Enclosing the natural occupation numbers of HNF⁻

HNF⁻ lies in the yz plane, with z pointing from N to F and H on the +y side. It has N–H = 1.05 Å, N–F = 1.56 Å and ∠HNF = 95°. Ĥ is the Coulomb Hamiltonian of 14 electrons (4 more are frozen) in 9 orbitals: 3a′² 4a′² 5a′² 1a″² 6a′² 7a′² 2a″² of Hartree–Fock (RHF) in aug-cc-pVDZ, and the 2 virtual combinations closest to the STO-3G space. Its rounded integrals define a finite-basis problem, not the continuum one. Energies are in mEh, with totals counted from E(RHF) = −154.357 Eh. The Fock levels are 3a′ −1254 (92% on F), 4a′ −746 (68% on N), 5a′ −368 (70% on F), 1a″ −347 (92% on F), 6a′ −316 (77% on F), 7a′ −199 (65% on N), 2a″ −93 (91% on N), 8a′ 589 (75% on N) and 9a′ 847 (55% on H). Percentages are uncertified weights of orbitals on atoms and, below, of vectors in excitations i → a of the RHF determinant (only the largest are listed).

ψ is the lowest of 302 ¹A′ states (in Cs), and n₁ ≥ … ≥ n₉ are the eigenvalues of its spin-summed one-electron density matrix. Given sharp floors L under its energy and β under the next level, bound them from the energies E and occupations of trial states φ: the normalized Møller–Plesset wavefunctions through a given order. Bounds are rounded outwards. Widths are taken from the printed bounds; other table entries, intermediate steps and diagnostics use unrounded values.

As an exception, sums of occupations come from their rounded bounds. The margin (±) from Weyl's inequality is rounded up.

The second ¹A′ level (84% 7a′ → 8a′), rounded down, is β = 271. A verified Cholesky factorization of Ĥ − β plus a rank-one term proves that only ψ lies below it (this step needs the whole matrix, and is not timed below). A converged Temple bound gives L ≈ −55.548. By Eckart, the angle between φ and ψ has sin²θ ≤ (E − L)/(β − L). Half of any orbital's occupation is a probability, sin²α, and no measurement separates two states by more than their angle, so α moves by at most θ. By min–max this holds for each n_k.

Order 2 lies 1.3536 above L, so θ ≤ arcsin √(1.3536/326.548) ≈ 0.06443. Its n₈ = 0.0367 has α = 0.1359, so ψ's lies between 2 sin²(0.1359 − θ) and 2 sin²(0.1359 + θ), in [0.010, 0.080]. Its n₇ = 1.9710 has α = 1.4500, so ψ's lies between 2 sin²(1.4500 − θ) and 2 sin²(1.4500 + θ), in [1.932, 1.994]. Weyl's inequality with the trace distance gives only n₈ = 0.0367 ± 0.129, which does not even prove it positive. The last column divides by the uncertified true n₈ = 0.0500.
φ | dimension | ms to find φ | E − L | θ ≤ | true θ (uncertified) | n₇ of φ | of ψ | n₈ of φ | of ψ | width/n₈
RHF | 1 | <0.1 | 55.5 | 0.426 | 0.20 | 2 | [1.659, 2] | 0 | [0, 0.341] | 6.8
order 1 | 76 | 0.5 | 7.44 | 0.152 | 0.087 | 1.9817 | [1.880, 2] | 0.0231 | [0, 0.132] | 2.6
order 2 | 302 | 0.7 | 1.35 | 0.0645 | 0.039 | 1.9710 | [1.932, 1.994] | 0.0367 | [0.010, 0.080] | 1.4
order 3 | 302 | 0.8 | 0.274 | 0.0290 | 0.018 | 1.9647 | [1.947, 1.979] | 0.0440 | [0.028, 0.063] | 0.70
order 4 | 302 | 1 | 0.0578 | 0.0134 | 0.0084 | 1.9616 | [1.953, 1.969] | 0.0473 | [0.039, 0.056] | 0.34
order 6 | 302 | 1 | 0.00309 | 0.00308 | 0.0020 | 1.9595 | [1.9577, 1.9612] | 0.0495 | [0.0475, 0.0515] | 0.080
order 8 | 302 | 1 | 0.000244 | 0.000864 | 0.00062 | 1.9591 | [1.95856, 1.95955] | 0.0499 | [0.0493, 0.0505] | 0.024

With order 8's θ ≤ 0.000864:
occupation | φ's natural orbital | in φ | α | in ψ
n₁ | 99% 1a″ | 1.99991 | 1.56411 | [1.999885, 1.999933]
n₂ | 89% 3a′ | 1.99984 | 1.56196 | [1.999811, 1.999873]
n₃ | 57% 5a′ | 1.99983 | 1.56144 | [1.999791, 1.999856]
n₄ | 99% 2a″ | 1.99676 | 1.53056 | [1.99662, 1.99691]
n₅ | 76% 4a′ | 1.99320 | 1.51244 | [1.99299, 1.99340]
n₆ | 53% 7a′ | 1.97390 | 1.45631 | [1.97350, 1.97429]
n₇ | 67% 6a′ | 1.95906 | 1.42723 | [1.95856, 1.95955]
n₈ | 100% 8a′ | 0.04991 | 0.15864 | [0.0493, 0.0505]
n₉ | 100% 9a′ | 0.02760 | 0.11773 | [0.02719, 0.02800]

The weak occupations, from n₈ on, add up to [0.0764, 0.0785], while 14 less the others gives [0.0761, 0.0789]. Between 0.02 and 1.98, a common rule for choosing active orbitals, lie n₆ to n₉, and provably no others. Lowering L by 0.1 would widen n₈ to [0.039, 0.062], by 1 to [0.021, 0.091] and by 10 to [0, 0.213].

Varying N–H, with new orbitals, order 8 gives:
N–H | E − L | β − L | θ ≤ | n₇ of φ | of ψ | n₈ of φ | of ψ
0.90 Å | 0.000217 | 333 | 0.000808 | 1.9606 (6a′) | [1.96018, 1.96108] | 0.0484 (8a′) | [0.04786, 0.04886]
1.05 Å | 0.000244 | 327 | 0.000864 | 1.9591 (6a′) | [1.95856, 1.95955] | 0.0499 (8a′) | [0.0493, 0.0505]
1.20 Å | 0.000314 | 319 | 0.000991 | 1.9570 (6a′) | [1.9564, 1.9577] | 0.0518 (8a′) | [0.0511, 0.0525]
1.40 Å | 0.00106 | 305 | 0.00187 | 1.9285 (7a′) | [1.9270, 1.9299] | 0.0754 (9a′) | [0.0739, 0.0768]
1.70 Å | 0.0148 | 280 | 0.00727 | 1.8847 (7a′) | [1.877, 1.892] | 0.1227 (8a′) | [0.115, 0.130]

So n₈ rises at each step from 0.90 Å to 1.70 Å.